Moment hierarchy for the spin-1/2 XY model on a bond-depleted body-centred cubic lattice, J = (0.3, −1, 0.4, 0.6)

Spins 1/2 with Pauli matrices X, Y, Z sit on an infinite body-centred cubic lattice with 1/6 of its bonds removed. Its 3D cell has three sites (A, B1, B2), and B1(1,1,0) is B1 shifted by (1,1,0) cells. Each cell's ten bonds form four symmetry classes:
class 1, J₁ = 0.3: A–B1, A–B1(1,1,0), A–B2, A–B2(1,1,0) (making one-dimensional strands)
class 2, J₂ = −1: B1–B2(0,0,−1), B1–B2(−1,−1,−1) (making chains)
class 3, J₃ = 0.4: A–A(1,0,0), A–A(0,1,0) (making sheets)
class 4, J₄ = 0.6: B1–B1(0,1,0), B2–B2(1,0,0) (making chains)
H = Σ J (XᵢXⱼ + YᵢYⱼ) counts each bond once. Bound the ground-state energy per site, e.

Bounds and proved ranges are rounded outwards (lower ends down, upper ends up). Gaps and percentages come from the printed numbers.

Let t₁, t₂, t₃, t₄ be the means of ⟨XX + YY⟩ over each class. Then e = 0.4 t₁ − (2/3)t₂ + (4/15)t₃ + 0.4 t₄. Averaged over spin rotations about z, a bond has ⟨XX⟩ = ⟨YY⟩ = t/2. Squares give a first bound. Products are symmetrized, so that anticommuting strings cancel, and a string outside H is bounded by ±1.
Call A site 0 and B1, B2, B1(1,1,0), B2(1,1,0), A(1,0,0), A(−1,0,0), A(0,1,0), A(0,−1,0) sites 1 to 8, with T₁ = X₀X₁+X₀X₂+X₀X₃+X₀X₄+Y₀Y₁+Y₀Y₂+Y₀Y₃+Y₀Y₄ and T₂ = X₀X₅+X₀X₆+X₀X₇+X₀X₈+Y₀Y₅+Y₀Y₆+Y₀Y₇+Y₀Y₈. For V = 8.9 + 0.5 T₁ + T₂,
  0 ≤ V² = 79.21 + 8.9 T₁ + 17.8 T₂ + 0.25 T₁² + T₁T₂ + T₂².
On average T₁ = 4t₁, T₂ = 4t₃, T₁² ≤ 40, T₁T₂ ≤ 32 and T₂² ≤ 40, so 35.6 t₁ + 71.2 t₃ ≥ −161.21.
Call B1 site 0 and A, A(−1,−1,0), B2(0,0,−1), B2(−1,−1,−1), B1(0,1,0), B1(0,−1,0) sites 1 to 6, with T₁ = X₀X₁+X₀X₂+Y₀Y₁+Y₀Y₂, T₂ = X₀X₃+X₀X₄+Y₀Y₃+Y₀Y₄ and T₃ = X₀X₅+X₀X₆+Y₀Y₅+Y₀Y₆. For V = −6.2 − 0.4 T₁ + T₂ − 0.6 T₃,
  0 ≤ V² = 38.44 + 4.96 T₁ − 12.4 T₂ + 7.44 T₃ + 0.16 T₁² − 0.8 T₁T₂ + 0.48 T₁T₃ + T₂² − 1.2 T₂T₃ + 0.36 T₃².
On average T₁ = 2t₁, T₂ = 2t₂, T₃ = 2t₄, T₁² ≤ 12, T₁T₂ ≥ −8, T₁T₃ ≤ 8, T₂² ≤ 12, T₂T₃ ≥ −8 and T₃² ≤ 12, so 9.92 t₁ − 24.8 t₂ + 14.88 t₄ ≥ −76.52.
Multiplying by 0.003745 and 0.02688 and adding gives e ≥ −2.66059 + R, with the remainder R = 0.00003 t₁ − 0.00005 t₂ + 0.00003 t₃ + 0.00003 t₄ (rounded away from zero). Since t₁ ≥ −2, t₂ ≤ 2, t₃ ≥ −2 and t₄ ≥ −2, R ≥ −0.00028. So e ≥ −2.6609.

Any state bounds e from above. These repeat a unit along the given cell vectors, perhaps with commuting or disjoint gates on top, so that interval arithmetic can evaluate them on the infinite lattice.
optimized unit | repeated by | e ≤
six unentangled spins | (1,1,0) (1,−1,0) (0,0,1) | −1.7333
six spins with 20 commuting gates exp(−iθSᶻSᶻ), one a bond, in local axes | (1,1,0) (1,−1,0) (0,0,1) | −1.8292
one 16-site and one 8-site cluster | (3,1,0) (1,3,0) (1,1,1) | −1.8029
one 12-site cluster joined by three 4-site gates | (2,0,0) (1,1,1) (0,2,0) | −1.8283

The matrix ⟨P†Q⟩ over any list of operators is positive semidefinite in every state. A ground state averaged over symmetries keeps its energy, so entries can be equated under translations and 4 point operations, and many vanish or coincide by spin symmetries and time reversal. Optimizing over the remaining entries, or moments, is a semidefinite program, whose dual certificate is verified in interval arithmetic. Lists are centred on A and B1, with 1 included, and reach is the sum of an operator's sites' distances from the centre, in bonds. For example, with A, B1, A(1,0,0), B2 as sites 0 to 3, the matrix's real part includes
P \ Q | X₀ | X₁ | X₂ | iZ₀Y₂ | iZ₀Y₃
X₀ | 1 | (1/2)t₁ | (1/2)t₃ | (1/2)t₃ | (1/2)t₁
X₁ | (1/2)t₁ | 1 | ⟨X₁X₂⟩ | 0 | 0
X₂ | (1/2)t₃ | ⟨X₁X₂⟩ | 1 | −⟨Z₀Z₂⟩ | 0
iZ₀Y₂ | (1/2)t₃ | 0 | −⟨Z₀Z₂⟩ | 1 | ⟨Y₂Y₃⟩
iZ₀Y₃ | (1/2)t₁ | 0 | 0 | ⟨Y₂Y₃⟩ | 1

rung | operators added (how many at each centre) | moments | e ≥ | relative gap to −1.8292 | uncertified t₁, t₂, t₃, t₄ | seconds
1 | X, Y, Z to reach 1 (27+21); H's own bond strings to reach 1 (16+12) | 36 | −2.4514 | 34% | −1.41, 1.41, −1.41, −1.41 | <0.1
2 | X, Y, Z to reach 3 (273+243); H's own bond strings to reach 3 (112+80) | 1122 | −2.4514 | 34% | −1.41, 1.41, −1.41, −1.41 | 0.9
3 | other Pauli strings on bonds to reach 1 (56+42) | 1278 | −1.9037 | 4.1% | −1.01, 1.17, −1.10, −1.06 | 2
4 | X, Y, Z to reach 4 (567+525) | 1852 | −1.8914 | 3.4% | −1.01, 1.16, −1.09, −1.05 | 7

Starting from rung 3's −1.9037, each group of operators is either dropped or extended by one shell:
operators | e ≥ if dropped | next reach (how many) | moments | e ≥ if extended
X, Y, Z | −2.0325 | 4 (567+525) | 1852 | −1.8914
H's own bond strings | −1.9037 | not run | – | –
other Pauli strings on bonds | −2.4514 | not run | – | –
Dropping other Pauli strings on bonds costs most, 0.5477 or 735% of that rung's gap.

Rung 4 raises the −2.6609 worked out above to −1.8914, with a separate certificate that isn't printed. So −1.8914 ≤ e ≤ −1.8292, which is 0.0959 to 0.1581 below the unentangled state's −1.7333. Quantum Monte Carlo on 1200 sites at temperature 1/10 gives an uncertified −1.8419 ± 0.0006, 80% of the way from the lower bound to the upper. Minimizing and maximizing a mean under rung 3 and e ≤ −1.8292 bounds it too.
symmetry-averaged mean | rung 4, uncertified | best trial state | proved range
t₁ | −1.010 | −0.993 | −1.145 to −0.729
t₂ | 1.162 | 1.117 | 0.965 to 1.290
t₃ | −1.092 | −1.052 | not run
t₄ | −1.054 | −1.017 | −1.229 to −0.763
XX on A–B1(1,0,0) (2 steps) | 0.494 | not run | 0.329 to 0.603
XX on A–A(1,1,0) (2 steps) | 0.511 | not run | 0.173 to 0.723
XX on A–B1(2,0,0) (3 steps) | −0.488 | not run | −0.620 to −0.213
XX on A–B1(1,−1,0) (3 steps) | −0.489 | not run | not run
XX on A–B1(2,0,1) (4 steps) | −0.491 | not run | not run

At other values of J₁, rung 3 and a state with commuting gates, its repeating unit and angles chosen afresh for each row, give these bounds, beside the rung's uncertified means:
J₁ | e ≥ | e ≤ | relative gap | t₁ | t₂ | t₃ | t₄ | XX on A–B1(1,0,0)
−0.3 | −1.9037 | −1.8292 | 4.1% | 1.01 | 1.17 | −1.10 | −1.06 | −0.50
−0.1 | −1.6448 | −1.5706 | 4.7% | 0.91 | 1.20 | −1.13 | −1.06 | −0.46
0.1 | −1.6448 | −1.5706 | 4.7% | −0.91 | 1.20 | −1.13 | −1.06 | 0.46
0.5 | −2.1816 | −2.0984 | 4.0% | −1.07 | 1.15 | −1.06 | −1.06 | 0.50
0.7 | −2.4695 | −2.3744 | 4.0% | −1.09 | 1.13 | −1.03 | −1.05 | 0.50
1.1 | −3.0603 | −2.9386 | 4.1% | −1.12 | 1.11 | −0.99 | −1.03 | 0.50